The best shape of cluster for the depleted Kondo model on the diamond lattice at n = 7/8

Spin-½ electrons move on an infinite three-dimensional lattice with sites A and B in each cell. Each site i of kind A also has a localized spin ½, labelled i′. Each cell's bonds, with the far end's cell offset in brackets, are A–B, B–A(1,0,0), B–A(0,1,0), B–A(0,0,1). Each site has four bonds.

  H = −Σ_bonds t T_ij + Σ_sites J_K S_i·S_i′,

with T_ij = Σ_σ (c†_iσ c_jσ + h.c.), n_i = n_i↑ + n_i↓ and S_i the spin at i. Here t = 1; J_K = −4 on A; J_K = 0 on B. There are n = 7/8 electrons per site, or 7/4 per cell, and e is the ground-state energy per site.

Which of these clusters of four sites gives the highest lower bound on e? Sites are named by position, so B100 is site B of cell (1,0,0).
  (a) A001 B001 B010 A011
  (b) A000 B000 A001 A010
  (c) B001 B010 A011 B011

Bounds are rounded outwards (lower ones down, upper ones up). Gaps come from the printed numbers.

Averaging a ground state over the lattice's symmetries keeps its energy and gives equivalent terms equal means. So if a cluster operator h has the same total coefficient, for each type of term, as one cell of H − μ Σ n_i, then 2e − 1.75μ = ⟨h⟩, which is at least the lowest level λ of h over all sectors of particle number and Sᶻ. Each bound has its own best μ, and a cluster's means refer to a mixture of the lowest states of h with the right density. A cell has four bonds, so with the sites numbered as listed, equal weights are:
cluster | bonds | shape | weight of a bond | of a site (A, B)
(a) | 12 24 34 | path | 4/3 | 1/2, 1/2
(b) | 12 23 24 | star | 4/3 | 1/3, 1
(c) | 13 23 34 | star | 4/3 | 1, 1/3

Upper bounds come from trial states. Uncorrelated sites, filled at random so as to minimize just the on-site terms, have energy −0.5. A Fermi sea among frozen local spins (a net spin of 0.31 per site) gives e ≤ −1.8384. Separate rods holding 5/8 of the bonds, in matrix-product states of bond dimension 50, give e ≤ −1.5373. A gap is the distance from a lower bound to −1.8384, relative to the energy −0.5 + 1.8384 = 1.3384 gained over the uncorrelated sites.

Each bound is at its best μ. N lists the particle numbers in one optimal mixture, with uncertified probabilities.
cluster | equal weights | optimized weights | gap | N | seconds
(a) | −2.9169 | −2.8221 | 73% | 3 (0.50), 4 (0.50) | 0.1
(b) | −2.5703 | −2.5703 | 55% | 3 (0.50), 4 (0.50) | 0.1
(c) | −2.4216 | −2.4216 | 44% | 2 (0.28), 3 (0.35), 4 (0.24), 5 (0.11), 6 (0.02) | <0.1

Cluster (c) is best either way. Reweighting helps (a) most, by 0.0948.

The weights of (a), at μ = −1.14, round to
  h = −0.95 T_12 − 1.89 T_24 − 1.16 T_34 − 0.48 S_1·S_1′ − 3.52 S_4·S_4′ + 0.35 n_1 + 0.79 n_4 + 0.83 n_2 + 0.31 n_3.
With 0, 1, 2, … electrons the lowest levels are about 0.00, −2.08, −3.52, −3.649, −3.650, −2.84, −1.86, 1.01, 4.56. The proved minimum gives e ≥ [−3.6498 − 1.14 × 1.75]/2 = −2.8224. A separate certificate, not shown, has less rounded coefficients, and its own minimum over all particle numbers gives −2.8221.

For (c) the weights, at μ = 0, round to
  h = −4(T_13 + T_23 + T_34)/3 − 4 S_3·S_3′.
The levels are about 0.00, −2.86, −4.843, −4.843, −4.843, −4.843, −4.843, −2.86, 0.00. The proved minimum gives e ≥ −4.8432/2 = −2.4216.

The gap 0.5832 of (c) splits among the terms of H by the difference of their uncertified means:
term | coefficient per site | mean in the bound | in the best trial state | part of the gap
T_ij | −2 | 1.1160 | 0.8233 | 0.585
S_i·S_i′ on A | −2 | 0.0948 | 0.0959 | −0.002

Two shapes can share H, each adding its own λ. Pairing (c) with (a) or (b) gains nothing at this precision.

Result: −2.4216 ≤ e ≤ −1.8384, a gap of 44%. The lower bound comes from cluster (c), as worked above.

With J_K set to zero, the optimized bounds become (a) −2.6948, (b) −2.3095 and (c) −2.3095, so now (b) and (c) tie for best.